A one-dimensional complex A₃B with contact forces

The real line holds three bosons A of mass 1 and charge −1 and one particle B of mass 5 and charge 2. H = Σpᵢ²/2mᵢ + Σgᵢⱼδ(xᵢ − xⱼ) over six pairs (ħ = 1), with the charges' products g(AA) = 1 and g(AB) = −2. Is A₃B stable, and where is the bottom E of its spectrum?

Decimal bounds, including those on the margin of stability, are rounded outwards (lower ones down, upper ones up). Percentages come from the printed bounds.

A pair of reduced mass μ has the cusp exp(−κ|x|), with κ = −μg: κ(AA) = −1 × 1/2 = −1/2 and κ(AB) = 2 × 5/6 = 5/3. So AB is bound at −½ × 5/3 × 2 = −5/3.

Hall–Post: the internal kinetic energy is the sum of the pairs' relative ones with weights (mᵢ + mⱼ)/8, and each weight divides that pair's energy. Dropping the AA repulsion leaves E ≥ −3 × (5/3)/(3/4) = −20/3 ≥ −6.6667.

Barta: E is at least the least Hψ/ψ of any positive ψ. The product ψ of the six cusps cancels every δ, and decays in each gap at the rate a = Σκ of the pairs spanning it. With vᵢ = −∂ᵢ ln ψ/mᵢ, the two orderings up to reflection have
ordering | a | v | Hψ/ψ = −Σ½mv² | probability
AAAB | 2/3, 7/3, 5 | −2/3, −5/3, −8/3, 1 | −2/9 − 25/18 − 32/9 − 5/2 = −23/3 | 2/17
AABA | 2/3, 7/3, 2/3 | −2/3, −5/3, 1/3, 2/3 | −2/9 − 25/18 − 5/18 − 2/9 = −19/9 | 15/17
The least value, in AAAB, proves E ≥ −23/3 ≥ −7.6667. The probabilities go as 1/Πa, and averaging gives E ≤ −47/17 ≤ −2.7647.

The v need not be a gradient. Squaring ∂ᵢ + mᵢvᵢ proves E ≥ −max Σ½mv² whenever the separation speeds of two neighbours, before and after their exchange, add up to at least −2g: −2 for AA and 4 for AB. The optimum rounds to this, with v reversed and negated in mirror images.
ordering | v | Σ½mv²
AAAB | 0, −0.99, −1.99, 0.59 | 3.34035
AABA | −0.8, −1.8, 0.2, 1.62 | 3.3522
In AABA, for instance, AA has 2 × (−1) = −2, AB has 2 + 2 = 4 with ABAA and BA has 1.42 + 2.58 = 4 with AAAB. Hence E ≥ −3.3522.

For an upper bound, let the rate in a gap depend freely on the two groups that it separates: a = 1 for A–A₂B, 4.4 for B–A₃ and 2.5 for A₂–AB.
ordering | probability | v | Σ½mv² | contacts Σga
AAAB | 0.1852 | −1, −1.5, −1.9, 0.88 | 5.366 | 1 + 2.5 − 8.8 = −5.3
AABA | 0.8148 | −1, −1.5, 0.3, 1 | 2.350 | 1 − 5 − 2 = −6
The unrounded entries give E ≤ −2.9618, and sums of 3, 8 and 24 such functions, with identical particles told apart and then symmetrized, give −3.0384, −3.0584 and −3.0768 (0.90 s).

Against E ≤ −3.0768, relative gaps are 117% for Hall–Post, 149% for Barta and 8.8% for the unrounded v, whose bound is −3.3480 (5 ms). Dropping the AA repulsion lowers that to −5.066. Uncertified, the optimum's multipliers (and the trial state) give probability 0.648 (0.760) to AABA and 0.352 (0.240) to AAAB, while ⟨δ⟩ is 0.29 (0.45) for AA and 1.26 (1.25) for AB.

The same bound on the fragments gives thresholds of at least −2.7071 for A + A₂B, −5/3 for A₂ + AB and 0 for B + A₃. So A₃B is stable, by at least 0.3697, or about 12% of |E|.